A sum of squares for a Heisenberg magnet on a hexagon

Site i has spin sᵢ and spin vector Sᵢ (ħ = 1). Enclose the lowest eigenvalue E₀ of
  H = S₁·S₂ + 2S₁·S₆ + S₂·S₃ + S₃·S₄ + 2S₄·S₅ + 2S₅·S₆, with all spins 1/2

Bounds are rounded outwards (lower ones down, upper ones up). Percentages come from the rounded numbers as printed.

The aim is to write the energy as a constant plus squares A†A, whose means cannot be negative. Write [i j] for 4Sᵢ·Sⱼ. For spins ½, [i j]² = 3 − 2[i j] and [i j][j k] + [j k][i j] = 2[i k]. H is unchanged by the site permutation (1 4)(2 3)(5 6). Average the ground state over the group that this generates, and write ≃ between operators that then have equal means. Let K = 4H ≃ 2[1 2] + 4[1 6] + [2 3] + 2[5 6], and take
  A₁ = 3 + [2 3] + [2 4] + [3 4]
    A₁² = 18 + 6[2 3] + 6[2 4] + 6[3 4] ≃ 18 + 6[2 3] + 6[1 3] + 6[1 2]
  A₂ = 4 + [1 2] − [1 5] + [1 6]
    A₂² = 25 + 6[1 2] − 10[1 5] + 6[1 6] − 2[2 5] + 2[2 6] − 2[5 6]
  A₃ = 3[2 4] + 2[2 5] + [2 6] − [4 6]
    A₃² = 45 − 20[2 4] + 12[4 5] + 4[4 6] − 8[2 6] − 8[2 5] + 4[5 6] − 4[2 5][4 6] ≃ 45 − 20[1 3] + 12[1 6] + 4[1 5] − 8[2 6] − 8[2 5] + 4[5 6] − 4[1 5][3 6]
  A₄ = 10 + 2[1 5] + 3[1 6] + [3 6] + 3[5 6]
    A₄² = 169 + 50[1 5] + 54[1 6] + 18[3 6] + 54[5 6] + 4[1 5][3 6] + 6[1 3] + 6[3 5] ≃ 169 + 50[1 5] + 54[1 6] + 18[2 5] + 54[5 6] + 4[1 5][3 6] + 6[1 3] + 6[2 6]
Let W = 3A₁² + 5A₂² + A₃² + A₄², and compare it with the energy term by term:
operator | coefficient in W | in 24K
[1 2] | 3·6 + 5·6 = 48 | 48
[1 6] | 5·6 + 12 + 54 = 96 | 96
[2 3] | 3·6 = 18 | 24
[5 6] | 5·(−2) + 4 + 54 = 48 | 48
[1 3] | 3·6 − 20 + 6 = 4 | 0
[1 5] | 5·(−10) + 4 + 50 = 4 | 0
[2 5] | 5·(−2) − 8 + 18 = 0 | 0
[2 6] | 5·2 − 8 + 6 = 8 | 0
[1 5][3 6] | −4 + 4 = 0 | 0
1 | 3·18 + 5·25 + 45 + 169 = 393 | 0
So 24K ≃ W − 393 + 6[2 3] − 4[1 3] − 4[1 5] − 8[2 6]. As ⟨W⟩ ≥ 0 and each bracket is −3 or 1, 4E₀ ≥ (−393 − 18 − 4 − 4 − 8)/24 = −427/24 ≥ −17.7917.

For an upper bound, take 3a + 5b − c, where a = (1,2)(3,4)(5,6), b = (1,6)(2,3)(4,5), c = (1,4)(2,5)(3,6) are products of singlets (↑↓ − ↓↑)/√2. Between two of them, Sᵢ·Sⱼ is −3/4 or 3/4 times the overlap if their bonds link i to j in an odd or even number of steps, and otherwise 0. So
  ⟨a|H|a⟩ = (3/4)(−1 − 1 − 2) = −3
  ⟨a|b⟩ = 1/4, ⟨a|H|b⟩ = (3/16)(−1 − 2 − 1 − 1 − 2 − 2) = −27/16
  ⟨a|c⟩ = −1/4, ⟨a|H|c⟩ = (−3/16)(−1 − 2 − 1 − 1 − 2 − 2) = 27/16
  ⟨b|H|b⟩ = (3/4)(−2 − 1 − 2) = −15/4
  ⟨b|c⟩ = −1/4, ⟨b|H|c⟩ = (−3/16)(−1 − 2 − 1 − 1 − 2 − 2) = 27/16
  ⟨c|H|c⟩ = (3/4)(0) = 0
and ⟨H⟩ = [9·(−3) + 30·(−27/16) − 6·(27/16) + 25·(−15/4) − 10·(27/16)]/[9 + 30·(1/4) − 6·(−1/4) + 25 − 10·(−1/4) + 1] = −529/124 ≤ −4.2661.

Hence −4.4480 ≤ E₀ ≤ −4.2661, a gap of 4.3% of the trial energy's depth below the spectrum's mean (at 0). Numerically (uncertified) E₀ ≈ −4.2716, so the lower bound has 97% of the slack.